Band bottom of a body-centred tetragonal array of quantum dots with space group I4₁/amd

A particle in the infinite continuum has H = −∇²/(4π²) + V. The cell is spanned by perpendicular vectors of lengths 1, 1 and 1.25, with the extra translation (1/2, 1/2, 1/2). With centres in fractional coordinates, V = −2 in balls of radius 0.13 centred at (0, 0, 0.3), (0, 0, 0.7), (0, 1/2, 0.3), (0, 1/2, 0.7), (1/4, 1/4, 0.05), (1/4, 1/4, 0.45), (1/4, 3/4, 0.55) and (1/4, 3/4, 0.95); and V = 0 elsewhere. Bound its least energy E₀.

Bounds are rounded outwards (lower ones down, upper ones up), and each term in a sum's upper bound is rounded up. Percentage widths come from the printed numbers.

The balls fill f = 16×(4π/3)×0.13³/1.25 ≈ 0.1177955 of the cell. So ⟨V⟩ ≈ −0.235591, its variance is σ² ≈ 0.4157, and −2 ≤ E₀ ≤ −0.2355. Wave vectors are listed in the reciprocal basis, so exp(2πi G·r) is periodic for integers G = (h, j, l) with h + j + l even, and |G|² = h² + j² + 0.64l². The ground state is periodic, and every wave but the constant has kinetic energy t = |G|² ≥ 1.64. Temple's bound fails, since 1.64 − 2 doesn't exceed ⟨V⟩. Capping all those t at 1.64 lowers H to 1.64 + V minus 1.64 times the projector on the constant. So E is a lower bound if 1.64 + V − E is positive, with harmonic mean at least 1.64. At E = −0.8272 that mean is 1/(0.1177955/0.4672 + 0.8822045/2.4672) ≈ 1.64014.

The Fourier coefficients are V(G) = V f F S, where F = 3(sin x − x cos x)/x³ at x = 2π|G| × radius, and S is the mean of exp(−2πi G·r) over the centres. Let w sum |V(G)|² over a set of equivalent G, so that by Parseval the w total σ². Among the first shells, it vanishes for (1, 1, 0), (0, 0, 2), (2, 0, 0) and (1, 1, 2). Off the constant, H ≥ t − 2, so by the Schur complement any E below −0.36 with Σ w/(t − 2 − E) ≤ ⟨V⟩ − E is a lower bound. Try E = −0.429, with F and w calculated from unrounded values:

G | count | t | x | F | S | w | w/(t − 1.571) ≤
(1, 0, 1) | 8 | 1.64 | 1.05 | 0.895 | −0.155 | 0.008487 | 0.12300
(2, 1, 1) | 16 | 5.64 | 1.94 | 0.671 | 0.155 | 0.00954 | 0.00235
(2, 0, 2) | 8 | 6.56 | 2.09 | 0.625 | −0.809 | 0.11369 | 0.02279
(1, 0, 3) | 8 | 6.76 | 2.12 | 0.616 | 0.405 | 0.02756 | 0.00532

The remaining 0.25642, or 62% of σ², has t ≥ 8 and adds at most 0.03989. The total, 0.19335, is under ⟨V⟩ − E ≥ 0.19340, so E₀ ≥ −0.429, which beats −0.8272.

In real space, cut out a ball of radius 0.2 around each dot, with a free (Neumann) wall, which can only lower the energy. These don't overlap, and H ≥ 0 between them. At E = −0.6001 the radial solution sin(qr)/r has q ≈ 7.4341, no node, and u′/u ≈ −2.5586 at r = 0.13. The outer solution, with decay rate 4.8673 and no slope at the wall, has the lower value −2.5592 there. Joined, they make a positive u with Hu ≥ Eu, so E₀ ≥ −0.6001, which is no better than −0.429.

Now keep all waves below t = Λ, and write [g] for a function's matrix in them. Schur's bound subtracts ([V²] − [V]²)/(Λ − 2 − E) from [V]. Capping the kinetic energy at Λ replaces [V] by [1/(Λ + V − E)]⁻¹ − Λ + E, since a positive g is at least [1/g]⁻¹. Either way, E is a lower bound if t plus that matrix has no eigenvalue below E.

waves | Λ | Ritz (upper) | Schur | capped | width/(⟨V⟩ − E₀) | time
1 | 1.64 | −0.23 | −0.95 | −0.83 | 1169% | 3 ms
15 | 4 | −0.24 | −0.42 | −0.40 | 312% | 3 ms
59 | 8 | −0.265 | −0.318 | −0.312 | 92% | 6 ms
161 | 16 | −0.282 | −0.297 | −0.296 | 27% | 28 ms
395 | 29 | −0.2865 | −0.2910 | −0.2909 | 8.6% | 0.2 s
1001 | 52.8 | −0.2869 | −0.2890 | −0.2890 | 4.1% | 3.0 s

So −0.2890 ≤ E₀ ≤ −0.2869. The table's percentages take ⟨V⟩ − E₀ as 0.051309. From 161 waves on, the width falls about as Λ^−1.6. The Ritz state has kinetic energy 0.060, and 17% of its weight in the balls, which fill 12%.

Second-order perturbation theory has Σw/t ≈ 0.00518 + 0.00169 + 0.01733 + 0.00408, plus at most 0.03206. Its energy, in [−0.2960, −0.2638], isn't placed on either side of E₀ by these bounds.

At other strengths:

V scaled by | ⟨V⟩ | capped, one wave | E₀ from 395 waves
−1 | 0.2356 | 0.1094 | [0.1957, 0.1985]
0.25 | −0.0589 | −0.0793 | [−0.06194, −0.06170]
1 | −0.2356 | −0.8272 | [−0.2909, −0.2865]
4 | −0.9424 | −6.5944 | [−2.35, −2.22]